Building the Kantorovich potential of four electrons on 11 sites of a body-centred cubic lattice

A finite lattice model has four electrons, at most one per site. With coordinates in units of 1/√3, the sites are A (1,2,0), B (3,2,0), C (0,1,1), D (2,1,1), E (0,3,1), F (2,3,1), G (1,0,2), H (1,2,2), J (3,2,2), K (1,4,2), L (2,1,3). The softened Coulomb pair energy 200/√(r² + 1) is rounded to w = 141, 131, 104, 93, 89, 79 at squared distances r² = 1, 4/3, 8/3, 11/3, 4, 16/3. The mean occupations are ρ = A 0.5, B 0.4, C 0.2, D 0.5, E 0.6, F 0.2, G 0.2, H 0.6, J 0.2, K 0.1, L 0.5. A plan is a mixture of configurations (lists of occupied sites) with these means, and V is the least mean repulsion of any plan. No quantum state with these occupations has less.

The pair energies are
    B   C   D   E   F   G   H   J   K   L
A 131 141 141 141 141 104 131 104 104  93
B      93 141  93 141  89 104 131  89  93
C         131 131 104 141 141  93  93 104
D             104 131 141 141 141  93 131
E                 131  93 141  93 141  89
F                      93 141 141 141 104
G                         131 104  79 141
H                             131 131 141
J                                 104 141
K                                      93

Given any potential u on the sites, call a configuration's repulsion minus its sum of u its net energy. If c is the lowest of the 330 net energies, averaging gives V ≥ c + Σ u_i ρ_i. Start from the Hartree potential Σ_{j≠i} w_ij ρ_j, rounded: u = A 441, B 400, C 465, D 458, E 393, F 489, G 439, H 455, J 458, K 427, L 395. The lowest are CFGJ, CGJK, with c = 676 − 465 − 489 − 439 − 458 = −1175, so V ≥ −1175 + 1728.7 = 553.7.

If every lowest configuration has at most k electrons in a set S, but ρ(S) > k, raising u on S by δ gains δ(ρ(S) − k), until a fuller configuration ties. Each step scans many sets for an S with a large gain. It lists the configurations that are lowest, then one that ties with them soonest and its present net energy. A site written twice counts double, and is raised by 2δ.
1. S = ABDEFHL has ρ = 3.3 but gets at most 1 from CFGJ, CGJK. CDFK has 2 there, at 693 − 465 − 458 − 489 − 427 = −1146, so δ = 29. Now u = (470, 429, 465, 487, 422, 518, 439, 484, 458, 427, 424), c = −1204, V ≥ 620.4.
2. S = ABDEH has ρ = 2.6 but gets at most 1 from CDFK, CFGJ. DEFG has 2 there, at 693 − 487 − 422 − 518 − 439 = −1173, so δ = 31. Now u = (501, 460, 465, 518, 453, 518, 439, 515, 458, 427, 424), c = −1235, V ≥ 670.
3. S = EHJL has ρ = 1.9 but gets at most 1 from CDFK, DEFG. DEFL has 2 there, at 690 − 518 − 453 − 518 − 424 = −1223, so δ = 12. Now u = (501, 460, 465, 518, 465, 518, 439, 527, 470, 427, 436), c = −1247, V ≥ 680.8.
4. S = ACEHKL has ρ = 2.5 but gets at most 2 from DEFG, DEFL. ACFL has 3 there, at 687 − 501 − 465 − 518 − 436 = −1233, so δ = 14. Now u = (515, 460, 479, 518, 479, 518, 439, 541, 470, 441, 450), c = −1275, V ≥ 687.8.
5. S = ACDEGHJL has ρ = 3.3 but gets 3 from ACFL, DEFL. ACHJ has 4 there, at 741 − 515 − 479 − 541 − 470 = −1264, so δ = 11. Now u = (526, 460, 490, 529, 490, 518, 450, 552, 481, 441, 461), c = −1308, V ≥ 691.1.
6. S = CEGHKL has ρ = 2.2 but gets 2 from ACFL, ACHJ, AEGJ, AEHJ, DEFL. BEHL has 3 there, at 661 − 460 − 490 − 552 − 461 = −1302, so δ = 6. Now u = (526, 460, 496, 529, 496, 518, 456, 558, 481, 447, 467), c = −1320, V ≥ 692.3.
7. S = ABD has ρ = 1.4 but gets 1 from ACFL, ACHJ, AEGJ, AEHJ, BEHL, DEFL. ADEL has 2 there, at 699 − 526 − 529 − 496 − 467 = −1319, so δ = 1. Now u = (527, 461, 496, 530, 496, 518, 456, 558, 481, 447, 467), c = −1321, V ≥ 692.7.
8. S = BCDGJKL has ρ = 2.1 but gets at most 2 from ACFL, ACHJ, ADEL, ADHK, AEGJ, AEHJ, BDEH, BEHL, DEFL. BCEL has 3 there, at 603 − 461 − 496 − 496 − 467 = −1317, so δ = 4. Now u = (527, 465, 500, 534, 496, 518, 460, 558, 485, 451, 471), c = −1329, V ≥ 693.1.
9. S = ABDFGHJL has ρ = 3.1 but gets at most 3 from ACFL, ACHJ, ADEL, ADHK, AEGJ, BCEL, BDEH, BEHL, DEFL. ABHL has 4 there, at 693 − 527 − 465 − 558 − 471 = −1328, so δ = 1. Now u = (528, 466, 500, 535, 496, 519, 461, 559, 486, 451, 472), c = −1332, V ≥ 693.2.
10. S = BCDGJKL has ρ = 2.1 but gets 2 from ABHL, ACFL, ACHJ, ADEL, ADHK, AEGJ, BDEH, BEHL, DEFL. ADKL has 3 there, at 655 − 528 − 535 − 451 − 472 = −1331, so δ = 1. Now u = (528, 467, 501, 536, 496, 519, 462, 559, 487, 452, 473), c = −1334, V ≥ 693.3.
11. S = CDGGHL has ρ = 2.2 but gets 2 from ABHL, ACFL, ACHJ, ADEL, ADHK, ADKL, AEGJ, BCEL, BDEH, BEHL, DEFL. BEGH has 3 there, at 651 − 467 − 496 − 462 − 559 = −1333, so δ = 1. Now u = (528, 467, 502, 537, 496, 519, 464, 560, 487, 452, 474), c = −1336, V ≥ 693.5.

The lowest configurations can now be mixed into ρ, and such a plan attains the bound:
probability | configuration | repulsion | sum of u
0.2 | ACHJ | 141 + 131 + 104 + 141 + 93 + 131 = 741 | 2077
0.2 | BEGH | 93 + 89 + 104 + 93 + 141 + 131 = 651 | 1987
0.2 | DEFL | 104 + 131 + 131 + 131 + 89 + 104 = 690 | 2026
0.1 | ABHL | 131 + 131 + 93 + 104 + 93 + 141 = 693 | 2029
0.1 | ADEL | 141 + 141 + 93 + 104 + 131 + 89 = 699 | 2035
0.1 | ADKL | 141 + 104 + 93 + 93 + 131 + 93 = 655 | 1991
0.1 | BDEH | 141 + 93 + 104 + 104 + 141 + 141 = 724 | 2060
Hence V = 0.2·741 + 0.2·651 + 0.2·690 + 0.1·693 + 0.1·699 + 0.1·655 + 0.1·724 = 693.5, which is 170.41 below the mean field, Σ_{i<j} w_ij ρ_i ρ_j = 863.91. Relative to that 170.41, the gap was 82% initially, 7.5% after step 3, 0.70% after step 6, 0.18% after step 9 and 0.12% after step 10.

Other starting points would have given:
trial potential | u, rounded | lowest | V ≥ | gap
zero | 0, 0, 0, 0, 0, 0, 0, 0, 0, 0, 0 | BCKL | 565 | 75%
the Fermi–Amaldi potential, 3/4 of Σ_{j≠i} w_ij ρ_j | 331, 300, 349, 343, 294, 367, 329, 341, 343, 320, 296 | CGJK | 568.6 | 73%
the potential of ρ less the one unit of charge nearest the site (its own first) | 371, 316, 353, 387, 336, 377, 326, 398, 345, 301, 324 | AGJK | 674.1 | 11%